Shooting with a truncated series for a quadratic-plus-quartic potential in four dimensions

(a) A particle in four dimensions has H = −∇² + V with V = r⁴ − r²/2 (ħ²/2m = 1). E₀ is its lowest energy. Enclose E₀ with a few terms of a Taylor series.
(b) E₀ is its lowest energy with angular momentum ℓ = 1. The rest is as in (a).
(c) E₀ is its lowest energy with angular momentum ℓ = 3. The rest is as in (a).

Bounds are rounded outwards (lower ones down, upper ones up). Gaps and percentages come from the rounded numbers as printed.

(a) The ground state has no node, so work among radial states. Here ∇²ψ = ψ″ + 3ψ′/r, with weight r³.

Solve (H − E)Pφ = 0 by a series P = Σcₙrⁿ with c₀ = 1, and cut it off, leaving (H − E)Pφ = Rφ. If P > 0 and R ≥ 0, Barta's inequality gives E₀ ≥ E. If R ≤ 0 up to a first zero of P, then Pφ cut off there is a trial state, and E₀ ≤ E.

With E = 4 and φ = e^(−r²), n(n + 2)cₙ = (4n − 4)cₙ₋₂ − (9/2)cₙ₋₄ + cₙ₋₆. So c₂ = 4/8 = 1/2 and c₄ = (6 − 9/2)/24 = 1/16. Stopping there,
  P = r⁴/16 + r²/2 + 1 > 0
  R = r⁸/16 + 7r⁶/32 ≥ 0
so E₀ ≥ 4.

With E = 5 and φ = e^(−r²), n(n + 2)cₙ = (4n − 5)cₙ₋₂ − (9/2)cₙ₋₄ + cₙ₋₆. So c₂ = 3/8, c₄ = (33/8 − 9/2)/24 = −1/64 and c₆ = (−19/64 − 27/16 + 1)/48 = −21/1024. Stopping there,
  P(3) = 1 + 27/8 − 81/64 − 15309/1024 < 0
  −R = 21r¹⁰/1024 − 157r⁸/2048 + 111r⁶/1024 = (21/1024)r⁶(r² − 157/84)² + 12647r⁶/344064 ≥ 0 up to r = 3
so E₀ ≤ 5.

So 4.00 ≤ E₀ ≤ 5.00, a gap of 20% of the zero-point energy (4.88). Numerically (uncertified) E₀ ≈ 4.815. On the same scale the lower bound misses it by 17%, and the upper by 3.8%.

(b) Writing ψ = rYf(r), with Y a spherical harmonic, makes f a radial function in 6 dimensions, with ∇²f = f″ + 5f′/r and weight r⁵.

With E = 23/3 and φ = e^(−5r²/4), n(n + 4)cₙ = (5n − 8/3)cₙ₋₂ − (27/4)cₙ₋₄ + cₙ₋₆. So c₂ = (22/3)/12 = 11/18 and c₄ = (286/27 − 27/4)/32 = 415/3456. Stopping there,
  P = 415r⁴/3456 + 11r²/18 + 1 > 0
  R = 415r⁸/3456 − 919r⁶/4608 + 815r⁴/5184 = (415/3456)r⁴(r² − 1)² + 563r⁶/13824 + 385r⁴/10368 ≥ 0
so E₀ ≥ 23/3 > 7.66.

With E = 26/3 and φ = e^(−5r²/4), n(n + 4)cₙ = (5n − 11/3)cₙ₋₂ − (27/4)cₙ₋₄ + cₙ₋₆. So c₂ = (19/3)/12 = 19/36, c₄ = (931/108 − 27/4)/32 = 101/1728 and c₆ = (7979/5184 − 57/16 + 1)/60 = −1061/62208. Stopping there,
  P(4) = 1 + 76/9 + 404/27 − 16976/243 < 0
  −R = 1061r¹⁰/62208 − 4799r⁸/27648 + 45391r⁶/93312 = (1061/62208)r⁶(r² − 5)² + r⁶(11207/186624 − 751r²/248832) ≥ 0 up to r = 4
so E₀ ≤ 26/3 < 8.67.

So 7.66 ≤ E₀ ≤ 8.67, a gap of 12% of the height above the bottom of the well (8.21). Numerically (uncertified) E₀ ≈ 8.147. On the same scale the lower bound misses it by 5.9%, and the upper by 6.4%.

(c) Writing ψ = r³Yf(r), with Y a spherical harmonic, makes f a radial function in 10 dimensions, with ∇²f = f″ + 9f′/r and weight r⁹.

With E = 14 and φ = e^(−5r²/4), n(n + 8)cₙ = (5n + 1)cₙ₋₂ − (27/4)cₙ₋₄ + cₙ₋₆. So c₂ = 11/20 and c₄ = (231/20 − 27/4)/48 = 1/10. Stopping there,
  P = r⁴/10 + 11r²/20 + 1 > 0
  R = r⁸/10 − r⁶/8 + 31r⁴/80 = (1/10)r⁴(r² − 5/8)² + 223r⁴/640 ≥ 0
so E₀ ≥ 14.

With E = 17 and φ = e^(−r²), n(n + 8)cₙ = (4n − 5)cₙ₋₂ − (9/2)cₙ₋₄ + cₙ₋₆. So c₂ = 3/20 and c₄ = (33/20 − 9/2)/48 = −19/320. Stopping there,
  P(3) = 1 + 27/20 − 1539/320 < 0
  −R = 19r⁸/320 − 267r⁶/640 + 257r⁴/320 = (19/320)r⁴(r² − 267/76)² + 6839r⁴/97280 ≥ 0 up to r = 3
so E₀ ≤ 17.

So 14.0 ≤ E₀ ≤ 17.0, a gap of 19% of the height above the bottom of the well (16.0). Numerically (uncertified) E₀ ≈ 15.95. On the same scale the lower bound misses it by 12%, and the upper by 6.6%.